Stretching zero-point energy of chloroacetyl chloride

Consider the 6 bonds of chloroacetyl chloride (SMILES O=C(Cl)CCl), with the dihedral O–C–C–Cl near 120°, leaving out all other motion: 1 is C–Cl (1.792 Å, a = 1.66 Å⁻¹); 2 is C–C (1.519 Å, a = 1.89 Å⁻¹); 3 is C–O (1.185 Å, a = 2.27 Å⁻¹); 4 is C–Cl (1.792 Å, a = 1.76 Å⁻¹); 5 is C–H (1.097 Å, a = 1.94 Å⁻¹); 6 is C–H (1.099 Å, a = 1.95 Å⁻¹). With Δrᵢ a bond's extension and aᵢ its Morse parameter, let xᵢ = aᵢΔrᵢ ∈ ℝ, pᵢ = −i∂/∂xᵢ and yᵢ = 1 − exp(−xᵢ). Wilson's kinetic matrix and B3LYP/def2-SVP force constants, rounded and without couplings under 0.4%, give symmetric matrices g and f. In cm⁻¹, H = p·gp + y·fy, with

p·gp = 5.2p₁² + 10p₂² + 12.7p₃² + 5.84p₄² + 68.2p₅² + 68.9p₆² − 3.3p₁p₂ − 2.9p₁p₅ − 2.8p₁p₆ − 6.9p₂p₃ − 3.7(p₂p₄ + p₅p₆) − 3.2p₂p₅ − 3.4p₂p₆ − 5.9p₃p₄,
y·fy = 30900y₁² + 29900y₂² + 73700y₃² + 22100y₄² + 36400y₅² + 35500y₆² + 4000y₁y₂ + 1100y₁y₄ + 880y₁y₅ + 1200y₁y₆ + 7100y₂y₃ + 4100y₂y₄ + 350y₂y₅ + 950y₂y₆ + 14000y₃y₄.

Bound its lowest eigenvalue E. All claims are about this model, not about experiment.

Bounds, including any figure marked "at least", are rounded outwards (lower ones down, upper ones up); within lower bounds, ε and d·η/2 are rounded up, and the bonds' energies down. The percentages below come from the printed numbers.

Uncoupled, each bond would be a Morse oscillator with energy √(gᵢᵢfᵢᵢ) − gᵢᵢ/4, in all 399.549 + 544.309 + 964.291 + 357.795 + 1558.539 + 1546.728 = 5371.211. Since |2gᵢⱼpᵢpⱼ| ≤ ε(gᵢᵢpᵢ² + gⱼⱼpⱼ²) for ε = |gᵢⱼ|/√(gᵢᵢgⱼⱼ), and likewise for f, paying for the cross terms leaves the shares (0.62, 0.094, 0.35, 0.414, 0.834, 0.834) of the gᵢᵢ and (0.879, 0.757, 0.75, 0.724, 0.98, 0.966) of the fᵢᵢ. So E ≥ 295.11 + 145.62 + 494.56 + 196.08 + 1410.2 + 1389.4 = 3930.97, and with one quantum in bond 2 the next level is at least 4220.82.

Completing a square with any vector field F(x) gives p·gp ≥ div F − F·g⁻¹F. Take F = N(y − η) for a matrix N with diagonal d, so that div F = Σdᵢ(1 − yᵢ), and put η = f⁻¹d/2. What remains is a quadratic form, and

E ≥ tr N − d·η/2 whenever f − Nᵀg⁻¹N ⪰ 0.

For N = diag(280.2, 277.7, 686.7, 215.1, 1474.1, 1465.9) that matrix has the pivots 14400, 18700, 17500, 9550, 2640, 3.22, and E ≥ 4399.7 − 32.68. The choice N = √(gf) makes the matrix vanish. Its trace is half the sum of the harmonic frequencies 595.9, 768.5, 1061.7, 1920.2, 3094.9, 3183.3, which before their rounding is at least 5312.26. It has d = (391.97, 514.71, 947.41, 320.14, 1574.88, 1563.15) and η = (0.00509, 0.00680, 0.00565, 0.00469, 0.0215, 0.0218), whose unrounded values give d·η/2 ≤ 40.21.

From above, take the product of exp(−bᵢ(1 − mᵢ)xᵢ + bᵢyᵢ), with b = (77.09, 54.68, 76.18, 61.52, 23.1, 22.7) and means ⟨y⟩ = m = (0.00519, 0.00727, 0.00569, 0.00552, 0.0215, 0.0218). Its energy is 2666.18 (kinetic) + 2666.22 (variances) + 40.69 (m·fm). Ritz's method multiplies it by polynomials in y. Each distance below is to the best opposite bound, 5272.05 or 5272.37, relative to the anharmonic correction 40.21.

method | bound | distance | time
N diagonal | ≥ 4367.02 | 2250% | 30 ms
N on bonds that meet (24 entries) | ≥ 5258.7 | 34% | 40 ms
N full (36 entries) | ≥ 5272.05 | 0.80% | 30 ms
degree 0 (1 function) | ≤ 5373.1 | 251% | 40 ms
degree 2 (28 functions) | ≤ 5282.0 | 25% | 60 ms
degree 4 (210 functions) | ≤ 5273.5 | 3.6% | 60 ms
degree 6 (924 functions) | ≤ 5272.48 | 1.1% | 80 ms
degree 8 (3003 functions) | ≤ 5272.37 | 0.80% | 200 ms

Temple's inequality cannot start, since 4220.82 is 1050 below the trial energy. So 5272.05 ≤ E ≤ 5272.37 for chloroacetyl chloride, and the uncoupled value is too high by at least 98.

Forcing some entries of N to zero, and maximizing its trace again, shows what the 5 kinds of pair with the largest |NᵢⱼNⱼᵢ| are worth; the loss is the fall in the lower bound. Couplings are relative to the geometric mean of the diagonal, and the correlation of the y's is the Ritz state's.

pairs | bonds | in g | in f | correlation | loss
(2,3) | C–C, C–O | −0.306 | 0.076 | −0.181 | 180
(2,4) | C–C, C–Cl | −0.242 | 0.080 | −0.183 | 110
(1,2) | C–Cl, C–C | −0.229 | 0.066 | −0.154 | 73
(3,4) | C–O, C–Cl | −0.343 | 0.173 | −0.236 | 130
(2,5) | C–C, C–H | −0.061 | 0.005 | −0.030 | 27

For other masses, recalculate the full N, and the Ritz value at degree 8 with b and m adapted to the new g. A deuteron on bond 5 makes g₅₅ = 36.75 and 4858.83 ≤ E ≤ 4859.15. A deuteron on bond 6 makes g₆₆ = 37.12 and 4861.75 ≤ E ≤ 4862.07. In this model deuterium therefore prefers bond 5 (C–H), by at least 2.6 cm⁻¹.

Gaps and ratios use the printed bounds unless stated. Intermediate decimals and uncertified values are each rounded from full precision. The final lower bound is that of the full N, kept to eight decimals.